Effective mass along ∇y from the ground state's density, in a body-centred orthorhombic lattice with space group Imm2

In the infinite continuum, H = −∇² + (∇²√ρ)/√ρ has ground state √ρ, where

ρ = 1 + 0.4 C₁ + 0.25 C₂ − 0.15 C₃
C₁ = cos x cos z
C₂ = cos x sin z
C₃ = cos y cos z

The coordinates are the phases of the reciprocal basis vectors, in which ∇² = ∂x² + 1.5∂y² + 0.5∂z². For small k along ∇y the lowest band is φ|k|². Bound φ = m/m*, which is also a mean-field condensate's superfluid fraction at this density.

Bounds are rounded outwards (lower ones down, upper ones up). Percentages come from the printed numbers.

For periodic u, the state √ρ exp(iκ(y + u)) has energy κ²J, where J = ⟨ρ|∇(y + u)|²⟩ is a mean over the cell. The best u is exact to order κ², so φ = min J/1.5. Subdividing the cell proves 0.39 ≤ ρ ≤ 1.61, so φ ≥ 0.39. By Cauchy–Schwarz, any conserved current also gives a lower bound. A uniform one gives φ ≥ 1/⟨1/ρ⟩ ≥ 0.93, and straight streamlines (Leggett) the mean of each line's harmonic mean, φ ≥ 0.99. At fixed y, ρ averages to 1, so no u(y) improves on φ ≤ 1.

Any u has a residual r = ∇·ρ∇(y + u), and correcting it would lower J by exactly ⟨r (−∇·ρ∇)⁻¹ r⟩. Replacing ρ there by its extremes puts the minimum between J − R/0.39 and J − R/1.61, where R = ⟨r (−∇²)⁻¹ r⟩. These six waves are needed, with −∇²f = tf:

wave | t | mean square
f₁ = sin y cos z | 2 | 1/4
f₂ = cos x sin y | 2.5 | 1/4
f₃ = cos x sin y sin 2z | 4.5 | 1/8
f₄ = cos x sin y cos 2z | 4.5 | 1/8
f₅ = sin 2y | 6 | 1/2
f₆ = sin 2y cos 2z | 8 | 1/4

∇y·∇C₁ = 0, ∇y·∇C₂ = 0 and ∇y·∇C₃ = −1.5 f₁. So u = 0 has r = 0.225 f₁ and R = 0.225²×(1/4)/2 ≈ 0.006328, giving 0.9891 ≤ φ ≤ 0.9974, which gains nothing from below. Next vary u in f₁.

−∇·(C₁∇f₁) = (3/4) f₂ + (5/4) f₄
−∇·(C₂∇f₁) = (5/4) f₃
−∇·(C₃∇f₁) = (3/4) f₅ + f₆

With coefficient c₁, J = 1.5 − 0.1125 c₁ + 0.5 c₁². Near its minimum, u = 0.11 f₁ has J ≈ 1.493675 and
r = 0.005 f₁ − 0.033 f₂ − 0.034375 f₃ − 0.055 f₄ + 0.012375 f₅ + 0.0165 f₆.
Then R ≈ 0.000250 (its largest parts being 44% from f₂, 34% from f₄ and 13% from f₃), so 0.99535 ≤ φ ≤ 0.99568. The best u has the symmetry of ∇y·∇ρ, and all such waves up to a cutoff give:

symmetrized waves in u | J/1.5 ≤ | φ ≥ | φ ≤ | width/(1 − φ) | time
2 with t ≤ 2 | 0.99579 | 0.99533 | 0.99568 | 7.9% | 1 ms
5 with t ≤ 4.5 | 0.995618 | 0.995553 | 0.995602 | 1.1% | 0.9 ms
12 with t ≤ 7.5 | 0.995599 | 0.995574 | 0.995593 | 0.43% | 0.9 ms
32 with t ≤ 14 | 0.99558790 | 0.99558751 | 0.99558781 | 0.0068% | 1 ms
72 with t ≤ 25.5 | 0.99558772 | 0.99558770 | 0.99558771 | 0.00023% | 2 ms

So 1.00443184 ≤ m*/m ≤ 1.00443186. Second order in ρ − 1 gives 1 − 0.006328/1.5, which is provably too high, by about 4.4% of 1 − φ. Along ∇x, φ lies in [0.96146, 0.96147], so that direction is heavier. Along ∇z, φ lies in [0.97943, 0.97944], so that direction is heavier.

Changing the modulation gives:

ρ | second order | certified φ
1 + 0.2 C₁ + 0.125 C₂ − 0.075 C₃ | 0.99895 | [0.99893, 0.99894]
1 + 0.25 C₂ − 0.15 C₃ | 0.99578 | [0.99574, 0.99575]
1 + 0.4 C₁ − 0.15 C₃ | 0.99578 | [0.99561, 0.99562]
1 + 0.4 C₁ + 0.25 C₂ | 1 | 1